Casimir bounds for spins 3/2 on a pair of butterflies sharing a body site

All 7 sites have spin s = 3/2. H = Σ J Sᵢ·Sⱼ over 10 bonds:
J = 3 on 2–4, 2–5, 2–6, 2–7
J = 2 on 1–4, 1–5, 3–6, 3–7
J = 1 on 1–2, 2–3
Bound E₀, the lowest of its 16,384 energies, by splitting H into solvable pieces.

Bounds are rounded outwards (lower ones down, upper ones up). Gaps, the slack and its shares come from the printed numbers.

If H is a sum of pieces, E₀ is at least the sum of their lowest eigenvalues. S(A) sums the spins on the sites A, so S(A)² = Σ s(s+1) + 2Σ Sᵢ·Sⱼ. Two such spins of sizes a and b, coupled to c (written a ⊗ b → c), have S(A)·S(B) = [c(c+1) − a(a+1) − b(b+1)]/2. Images are under the 8 symmetries generated by (6 7), (4 5) and (1 3)(4 6)(5 7).

Minimizing each bond, E₀ ≥ −2×(3/2)×(3/2 + 1) − 4×2×(3/2)×(3/2 + 1) − 4×3×(3/2)×(3/2 + 1) = −82.5. That would need S₂·S(1,3…7) = −6×3.75 = −22.5, below its minimum −15.

A star is a site with some of its neighbours. A linear program shares the couplings among stars:
  3 S₂·S(4,5,6,7) ≥ −3×(3/2)×(6 + 1) = −31.5
  S₁·S(2,4,5) ≥ −(3/2)×(9/2 + 1) = −8.25; likewise S₃·S(2,6,7)
  S₁·S(4,5) ≥ −(3/2)×(3 + 1) = −6; likewise S₃·S(6,7)
Pairs in several pieces get their full J: 2×1 = 2 on 1–4 (and pairs equivalent by symmetry). So E₀ ≥ −31.5 − 2×8.25 − 2×6 = −60. No weights do better: ⟨Sᵢ·Sⱼ⟩ = −2.25 on 1–2, 2–3; −3 on 1–4, 1–5, 3–6, 3–7; −2.625 on 2–4, 2–5, 2–6, 2–7 obeys all such inequalities at this energy. But it makes S(1,2,4)² = 11.25 + 2×(−2.25 − 3 − 2.625) = −4.5, below its minimum 0.75.

Adding triangles:
  2.5 S₂·S(4,5,6,7) ≥ −2.5×(3/2)×(6 + 1) = −26.25
  1.5 S₁·S(4,5) ≥ −1.5×(3/2)×(3 + 1) = −9; likewise S₃·S(6,7)
  0.25 S(1,2,4)² ≥ 0.25×(1/2)×(3/2) = 0.1875; likewise S(1,2,5)², S(2,3,6)² and S(2,3,7)²
Pairs in several pieces get their full J: 2×0.5 = 1 on 1–2; 1.5 + 0.5 = 2 on 1–4; 2.5 + 0.5 = 3 on 2–4 (and pairs equivalent by symmetry). Subtract the squares' s(s+1) terms, 3×3.75 = 11.25. So E₀ ≥ −26.25 − 2×9 + 4×0.1875 − 11.25 = −54.75. Bicliques such as S(1,2)·S(4,5) gain nothing.

S(A)², S(B)² and S(A)·S(B) commute, so mixed pieces are solvable too, bonded or not:
  S₂·S(1,4,5,6,7) + 0.15 S(1,4,5,6,7)² is least at 3/2 ⊗ 9/2 → 3: (−8.25) + 0.15×24.75 = −4.5375 [2 images]
  S₂·S(4,5,6,7) ≥ −(3/2)×(6 + 1) = −10.5
  −0.3 S₄·S(3,6,7) + 0.1 S(3,6,7)² is least at 3/2 ⊗ 3/2 → 3: −0.3×2.25 + 0.1×3.75 = −0.3 [4 images]
  1.3 S₁·S(4,5) − 0.5 S(4,5)² is least at 3/2 ⊗ 3 → 3/2: 1.3×(−6) − 0.5×12 = −13.8 [2 images]
Pairs in several pieces get their full J: 1.3 + 0.3 + 2×0.2 = 2 on 1–4; 0.3 − 0.3 = 0 on 1–6; 3×1 = 3 on 2–4; 2×0.3 + 2×0.2 − 1 = 0 on 4–5; 2×0.3 − 2×0.3 = 0 on 4–6 (and pairs equivalent by symmetry). Subtract the squares' s(s+1) terms, 0.7×3.75 = 2.625. So E₀ ≥ −2×4.5375 − 10.5 − 4×0.3 − 2×13.8 − 2.625 = −51.

Any state's mean energy bounds E₀ from above. A collinear state with 4, 5, 6, 7 down frustrates 1–2, 2–3 and gives −4×6.75 − 4×4.5 + 2×2.25 = −40.5. In a coupled state Sᵢ acts as gᵢS(A) (projection theorem), with g = 1 at first. Joining A to B adds the energy K times the product S(A)·S(B), where K = Σ J gᵢgⱼ over the bonds between them:
  Align S(4,5) to 3: g = 1/2.
  Align S(6,7) to 3: g = 1/2.
  S₃ with S(6,7), 3/2 ⊗ 3 → 3/2: product (3.75 − 3.75 − 12)/2 = −6, K = 2×2×(1/2) = 2, energy −12; g scales by (3.75 − 6)/3.75 = −3/5 and 8/5.
  S₁ with S(4,5), 3/2 ⊗ 3 → 3/2: product (3.75 − 3.75 − 12)/2 = −6, K = 2×2×(1/2) = 2, energy −12; g scales by (3.75 − 6)/3.75 = −3/5 and 8/5.
  S(1,4,5) with S(3,6,7), 3/2 ⊗ 3/2 → 3: product (12 − 3.75 − 3.75)/2 = 2.25, K = 0, energy 0; g scales by 1/2 and 1/2.
  S(1,3…7) with S₂, 3 ⊗ 3/2 → 3/2: product (3.75 − 12 − 3.75)/2 = −6, K = 2×1×(−3/10) + 4×3×(2/5) = 4.2, energy −25.2.
So E₀ ≤ −2×12 − 25.2 = −49.2, with S = 3/2.

method | certified E₀ | relative gap to −49.971
10 bonds | ≥ −82.500 | 65%
+ 69 stars | ≥ −60.000 | 20%
+ 4 triangles | ≥ −54.750 | 9.6%
+ 2 bicliques | ≥ −54.750 | 9.6%
9 pieces as above | ≥ −51.000 | 2.1%
SDP, ⟨O†O⟩ ≥ 0 for O linear in the spins (7 moments, <0.1 s) | ≥ −67.501 | 35%
SDP, O quadratic (61 moments, <0.1 s) | ≥ −50.022 | 0.10%
collinear | ≤ −40.500 | 19%
coupled | ≤ −49.200 | 1.5%
diagonalization (blocks ≤ 426, 0.1 s) | −49.972 to −49.971 | 0

Uncertified ⟨Sᵢ·Sⱼ⟩, averaged over images, in the ground state (coupled state in brackets): 2.09 (1.80) on 1–2, −2.95 (−3.00) on 1–4, −2.55 (−2.40) on 2–4. The last split's slack, −49.971 + 51 = 1.029, divides among its pieces by how far their means in that state (from unrounded correlations) exceed their minima:
piece | mean | minimum | share with images
−0.3 S₄·S(3,6,7) + 0.1 S(3,6,7)² | −0.218 | −0.3 | 32%
S₂·S(4,5,6,7) | −10.19 | −10.5 | 30%
1.3 S₁·S(4,5) − 0.5 S(4,5)² | −13.668 | −13.8 | 26%
S₂·S(1,4,5,6,7) + 0.15 S(1,4,5,6,7)² | −4.475 | −4.5375 | 12%

Diagonalization finds S = 3/2 for the ground state. It puts other total spins, led by 5/2, above −47.032, so at least 2.939 higher.